Stability against breakup of d d p̄ K⁻

Four point charges move in continuous three-dimensional space, with H = Σ pᵢ²/2mᵢ + Σᵢ<ⱼ qᵢqⱼ/rᵢⱼ and ħ = 1. Particles 1 to 4 are d, d, p̄, K⁻, with charges +1, +1, −1, −1 and masses 17.75, 17.75, 8.88, 4.672 in muon masses, so that energies are in muonic hartree. Only Coulomb forces act, and nothing decays. E is the bottom of the spectrum, at zero total momentum, with identical particles symmetric in space. Labels such as 13 name groups of particles. Is there a bound state, and by how much?

All bounds are rounded outwards (lower ones down, upper ones up), with T and the required −V rounded up. Percentages come from the printed numbers and, except the first trial function's, are rounded down.

By the HVZ theorem the continuum starts at the lowest breakup into two fragments. A trial energy proves binding only against lower bounds on those. A fragment with no attraction counts as 0, and a pair with attraction −g/r and ν = 1/mᵢ + 1/mⱼ has −g²/(2ν). Triples are bounded below by a verified local energy (Barta) or by their pairs. Upper bounds come from Gaussians or from their own breakups. Rounded outwards:
13 (d p̄), 23: g = 1, ν = 1/17.75 + 1/8.88, energy [−2.9595, −2.9594]
14 (d K⁻), 24: g = 1, ν = 1/17.75 + 1/4.672, energy [−1.8493, −1.8492]
123 (d d p̄): [−3.1468, −3.1312], at least 5.8% below its pair 13
124 (d d K⁻): [−1.9935, −1.9856], at least 7.3% below its pair 14
134 (d p̄ K⁻), 234: [−2.9650, −2.9594], not shown to be below its pair 13

The breakups, up to symmetry, are:
fragments | their charges | energy
13 + 24 | 0, 0 | [−4.8088, −4.8086]
123 + 4 | +1, −1 | [−3.1468, −3.1312]
134 + 2 | −1, +1 | [−2.9650, −2.9594]
124 + 3 | +1, −1 | [−1.9935, −1.9856]
12 + 34 | +2, −2 | 0
The lowest is 13 + 24.

A first trial function is exp(−Σ aᵢⱼrᵢⱼ²), with a₁₃ = a₂₃ = 4.4, a₁₄ = a₂₄ = 1.6 and the rest zero. Its kinetic energy is (3/2)Σaν ≈ (3/2)(2 × 4.4 × 0.1690 + 2 × 1.6 × 0.2704) ≈ 3.53. Each ⟨1/r⟩ is √(8/(πΩ)), where Ω is the pair's resistance in a network of conductances aᵢⱼ: Ω₁₂ = 0.3333, Ω₁₃ = Ω₂₃ = 0.1970, Ω₁₄ = Ω₂₄ = 0.3958, Ω₃₄ = 0.4261. The potential energy is 2.764 − 2 × 3.595 − 2 × 2.536 + 2.445 ≈ −7.05. The total, about −3.52, is 27% short of −4.8088.

Sums of such Gaussians, symmetrized and with every aᵢⱼ locally optimized as a random search adds terms, under a growing cap on their widths, give in ball arithmetic the upper bounds U. Margins are relative, and rounded down.
Gaussians | U | margin below −4.8088 | seconds
1 | −4.11 | −14.6% | 0.09
3 | −4.70 | −2.27% | 0.2
8 | −4.92 | 2.31% | 0.7
20 | −4.9954 | 3.88% | 2.5
60 | −5.0109 | 4.20% | 6.2
200 | −5.0121 | 4.22% | 22

U first passes −4.8088 with eight Gaussians. The system is bound, by at least 0.203. A separate splitting of H into triples gives E ≥ −5.695, so the binding energy is at most 0.887.

In the last trial state (⟨1/r⟩ is rounded so as to raise the energy, and ⟨r⟩ is uncertified):
pairs | qᵢqⱼ | ⟨1/r⟩ | ⟨r⟩ | ⟨r⟩ of the pair alone
12 | +1 | 2.3442 | 0.545 | –
13, 23 | −1 | 4.2745 | 0.394 | 0.253
14, 24 | −1 | 2.9641 | 0.512 | 0.406
34 | +1 | 2.1090 | 0.626 | –
Its potential energy is thus V ≤ −10.024, and its kinetic energy is found to be T ≤ 13.491/m₁ + 13.491/m₂ + 17.806/m₃ + 6.9472/m₄. For other masses the same state, best dilated, gives E ≤ −V²/(4T). That proves binding if it's below each breakup whose fragments don't have opposite charges, since a 1/r tail binds any that do. For example:
change | T | E ≤ | those breakups ≥ | verdict
m₁ × 0.8 | 5.2023 | −4.828 | −4.718 (14 + 23) | bound
m₁ × 1.25 | 4.8603 | −5.168 | −5.021 (13 + 24) | bound
m₃ × 0.8 | 5.5136 | −4.556 | −4.386 (13 + 24) | bound
m₃ × 1.25 | 4.6113 | −5.447 | −5.264 (13 + 24) | bound
m₄ × 0.8 | 5.3841 | −4.665 | −4.504 (13 + 24) | bound
m₄ × 1.25 | 4.7149 | −5.327 | −5.157 (13 + 24) | bound
m₁ and m₂ × 0.8 | 5.3924 | −4.658 | −4.490 (13 + 24) | bound
m₁ and m₂ × 1.25 | 4.7083 | −5.335 | −5.101 (13 + 24) | bound
At the original masses it's enough that −V ≥ 9.8190 > √(4 × 5.0123 × 4.8088). The repulsions add up to at most 4.454 and can only raise thresholds, so they could all be 4.6% stronger.

Suppose that only one level of the trial state's symmetry lay below ρ = −4.8088, which isn't proved. With the state's variance of 0.509 and ρ − U ≥ 0.203, Temple's inequality would give E ≥ −5.012137 − 0.509/0.203 ≥ −7.52, no better than −5.695. A further calculation, which weights the residual by the inverse kinetic energy (Lehmann and Goerisch), would give −5.01443. Without the hypothesis, this shows only that some level lies between that value and ρ.